Sharing the kinetic energy among the terms of the potential 10r^(3/2) + 10r³ + r⁴ in two dimensions

In the continuum in two dimensions, H = −∇² + V(r) (ħ = 1, mass ½), with V(r) = 10r^(3/2) + 10r³ + r⁴. Bound the lowest level E for |m| = 1, |m| = 2 and |m| = 4 by splitting H into three one-term problems. Errors, in brackets, are relative to the kinetic energy.

Bounds are rounded outwards (lower ones down, upper ones up), and the scaled levels ε are rounded down. Errors come from the printed numbers.

Give each term a share x of T = −∇². The lowest level of a sum is at least the sum of the lowest levels, which by scaling are 10^(4/7) x^(3/7) ε for 10r^(3/2), 10^(2/5) x^(3/5) ε for 10r³ and x^(2/3) ε for r⁴. Each ε is the level for coefficients of unit size. It depends on λ, where the centrifugal term is (λ² − ¼)/r². Validated node counts bound ε from below. The best shares make ⟨T⟩ equal in the pieces' own ground states. Next, λ²/r² can have its own shares y, so that a piece's kinetic part is proportional to x(−d²/dr² − 1/(4r²)) + yλ²/r², and its own λ is λ√(y/x). The best y make the pieces agree on ⟨1/r²⟩ too. Moments are uncertified, as is a piece's slack, which is its energy in the true state minus its lowest level. Errors are measured from the middle of the true level's interval.

For |m| = 1, λ = 1, and the true level has 17.96210 < E < 17.96211, ⟨T⟩ ≈ 9.31 and ⟨1/r²⟩ ≈ 4.57. With ε = 3.49335, 4.78991 and 5.39422, equal shares give 8.132 + 6.224 + 2.593, or E ≥ 16.94 (11%), and ⟨T⟩ ≈ 10.5, 11.2 and 5.19. Shares 0.41, 0.532 and 0.058 give 8.8863 + 8.2390 + 0.8083, or E ≥ 17.933 (0.31%), with ⟨T⟩ ≈ 9.29, 9.29 and 9.29, and ⟨1/r²⟩ ≈ 4.78, 4.44 and 4.28. With both kinds of share:
term | x | y | own λ | ε | level | ⟨1/r²⟩ | share of slack
10r^(3/2) | 0.37 | 0.448 | 1.1004 | 3.64738 | 8.8788 | 4.57 | 61%
10r³ | 0.565 | 0.501 | 0.94166 | 4.6302 | 8.2571 | 4.58 | 21%
r⁴ | 0.065 | 0.051 | 0.88579 | 5.01883 | 0.8114 | 4.58 | 18%
This sums to E ≥ 17.947 (0.16%), so y removes 48% of the error. The radial function r exp(−½(r/b)²) has ⟨H⟩ ≈ 2/b² + 16.0836b^(3/2) + 33.2335b³ + 6b⁴. At b = 0.463 that is 9.32971 + 5.06704 + 3.29852 + 0.27572, so E ≤ 17.9710 (0.096%). The radial function r exp(−½(r/b)^2.1) has ⟨H⟩ ≈ 2.191347/b² + 15.05436b^(3/2) + 28.83684b³ + 4.92844b⁴. At b = 0.485 that is 9.31596 + 5.08481 + 3.28983 + 0.27269, so E ≤ 17.9633 (0.013%).

For |m| = 2, λ = 2, and the true level has 27.25563 < E < 27.25564, ⟨T⟩ ≈ 14.4 and ⟨1/r²⟩ ≈ 2.36. With ε = 4.98674, 7.64711 and 8.92808, equal shares give 11.61 + 9.94 + 4.29, or E ≥ 25.8 (10%), and ⟨T⟩ ≈ 14.9, 17.9 and 8.58. Shares 0.355, 0.5742 and 0.0708 give 11.9258 + 13.7700 + 1.5280, or E ≥ 27.223 (0.23%), with ⟨T⟩ ≈ 14.4, 14.4 and 14.4, and ⟨1/r²⟩ ≈ 2.45, 2.32 and 2.26. With both kinds of share:
term | x | y | own λ | ε | level | ⟨1/r²⟩
10r^(3/2) | 0.31 | 0.381 | 2.2172 | 5.30083 | 11.9615 | 2.36
10r³ | 0.607 | 0.5539 | 1.9105 | 7.38308 | 13.7452 | 2.36
r⁴ | 0.083 | 0.0651 | 1.7713 | 8.08328 | 1.5381 | 2.36
This sums to E ≥ 27.244 (0.081%), so y removes 64% of the error. The radial function r² exp(−½(r/b)^2.1) has ⟨H⟩ ≈ 3.33869695/b² + 20.4455253b^(3/2) + 49.357656b³ + 9.587044b⁴. At b = 0.481 that is 14.4306817 + 6.8204949 + 5.4927490 + 0.5131745, so E ≤ 27.2572 (0.011%).

For |m| = 4, λ = 4, and the true level has 46.71392 < E < 46.71393, ⟨T⟩ ≈ 25.3 and ⟨1/r²⟩ ≈ 1.25. With ε = 7.78024, 13.8888 and 17.0776, equal shares give 18.11 + 18.05 + 8.21, or E ≥ 44.3 (9.5%), and ⟨T⟩ ≈ 23.3, 32.5 and 16.4. Shares 0.288, 0.6211 and 0.0909 give 17.0111 + 26.2157 + 3.4525, or E ≥ 46.679 (0.14%), with ⟨T⟩ ≈ 25.3, 25.3 and 25.3, and ⟨1/r²⟩ ≈ 1.28, 1.24 and 1.22. With both kinds of share:
term | x | y | own λ | ε | level | ⟨1/r²⟩
10r^(3/2) | 0.23 | 0.303 | 4.5911 | 8.57188 | 17.02000 | 1.25
10r³ | 0.66 | 0.6105 | 3.8471 | 13.3913 | 26.21495 | 1.25
r⁴ | 0.11 | 0.0865 | 3.5471 | 15.1232 | 3.47194 | 1.25
This sums to E ≥ 46.7068 (0.028%), so y removes 80% of the error. The radial function r⁴ exp(−½(r/b)^2.2) has ⟨H⟩ ≈ 6.377924/b² + 27.42454b^(3/2) + 82.9805b³ + 18.2198b⁴. At b = 0.502 that is 25.30882 + 9.75427 + 10.49753 + 1.15707, so E ≤ 46.7177 (0.015%).